Is N₃⁻ linear or bent?

Let ρ be the departure of the N–N–N angle of N₃⁻ from 180°, in radians, and model the bend as motion in a whole plane with radius ρ. In cm⁻¹,

H = −5.15∇² + V, V = 20240ρ² + 1870ρ⁴.

V was fitted to CCSD(T)/def2-TZVPPD energies along a relaxed scan to ρ = 0.8 (rms error 2 cm⁻¹), and K = 5.15 comes from the mass-weighted length of that path's inner part; the rounded numbers define H. Its levels E(n, ℓ) have n radial nodes and angular momentum ℓ. Bound γ = 1 − 4[E(0,1) − E(0,0)]/[E(1,0) − E(0,0)], which is −1 for a harmonic linear molecule and +1 for a rigidly bent one. All claims are about this model, not about experiment.

Bounds, including derived ones, are rounded outwards (lower ones down, upper ones up). Slacks come from the printed numbers.

V is lowest at 180°, with harmonic quantum 2√(5.15·20240) = 645.7. Put t = ρ². The uncertainty relation in sector ℓ is ⟨−∇²⟩⟨t⟩ ≥ (ℓ + 1)², so a line under V(t) gives a bound. V exceeds its tangent at t = b by 1870(t − b)². For ℓ = 0, b = 0.02 gives −0.748 + 2√(5.15·20314.8), so E(0,0) ≥ 646.15. For ℓ = 1, b = 0.03 gives −1.683 + 4√(5.15·20352.2), so E(0,1) ≥ 1293.31. For ℓ = 2, b = 0.05 gives −4.68 + 6√(5.15·20427), so E(0,2) ≥ 1941.3.

From above, the radial function ρ^p exp(−kt) has ⟨tʲ⟩ = (p + 1)…(p + j)/(2k)ʲ and kinetic energy 2Kk(1 + ℓ²/p), or 2Kk at ℓ = 0. For ℓ = 0, p = 0 and k = 31.4 give kinetic energy 323.42000 and ⟨V⟩ = 322.29299 + 0.94831, so E(0,0) ≤ 646.6614. For ℓ = 1, p = 1 and k = 31.5 give kinetic energy 648.90000 and ⟨V⟩ = 642.53968 + 2.82691, so E(0,1) ≤ 1294.2666. For ℓ = 2, p = 2 and k = 31.5 give kinetic energy 973.35000 and ⟨V⟩ = 963.80952 + 5.65382, so E(0,2) ≤ 1942.8134.

Barta's bound, the least local energy Hψ/ψ of a nodeless radial function, can follow the shape of V. The function exp(−32.633t)(1 + 1.13t)^1.1 has local energy

(646.634 + 1461.42t + 781.15t² + 2059.04t³ + 2387.8t⁴)/(1 + 1.13t)²,

which dips to 646.6340 at t = 0 and 646.6315 at t = 0.014. The table gives its minimum, checked by Sturm's theorem, and each bound's slack, which is its distance to the opposite bound in the last row of the final table, relative to the zero-point energy 646.7.

ℓ | Barta's function | bound | slack | slack of the tangent | slack from above
0 | exp(−32.633t)(1 + 1.13t)^1.1 | 646.631 | 0.0046% | 0.079% | 0.00014%
1 | ρ exp(−33.4061t)(1 + 0.738t)^2.7 | 1294.233 | 0.0050% | 0.15% | 0.00020%
2 | ρ² exp(−33.927t)(1 + 0.593t)^4.2 | 1942.759 | 0.0080% | 0.23% | 0.00045%

E(1,0) has a node, so Barta's bound does not reach it. Write V = −10.24012 + 20516.76ρ² + 1870(ρ² − 0.074)², and replace the square of R = ρ² − 0.074 by RPR ≤ R², where P projects on N states of the oscillator in front, as Bazley and Fox do. That lowers every level and leaves a finite matrix. With Ritz values from above, in N + 1 states:

N | E(0,0) | E(0,1) | E(0,2) | E(1,0) | γ | time
1 | [646.19, 646.67] | [1293.32, 1294.27] | [1941.4, 1942.9] | [1940.5, 1943.8] | [−1.004, −0.993] | 10 ms
2 | [646.66050, 646.66051] | [1294.2653, 1294.2654] | [1942.8105, 1942.8106] | [1941.8, 1943.8] | [−1.0002, −0.9970] | 10 ms
3 | [646.66050, 646.66051] | [1294.2653, 1294.2654] | [1942.8105, 1942.8106] | [1943.7528, 1943.7529] | [−0.997098, −0.997096] | 10 ms

So in this model N₃⁻ is close to the linear limit. E(1,0) − E(0,2), which is zero for an oscillator, lies in [0.94220, 0.94240]; first order in 1870ρ⁴ gives 2·1870·5.15/20240 = 0.952.

Gaps and ratios use the printed bounds unless stated. Intermediate decimals and uncertified values are each rounded from full precision. The verdict uses the row N = 3.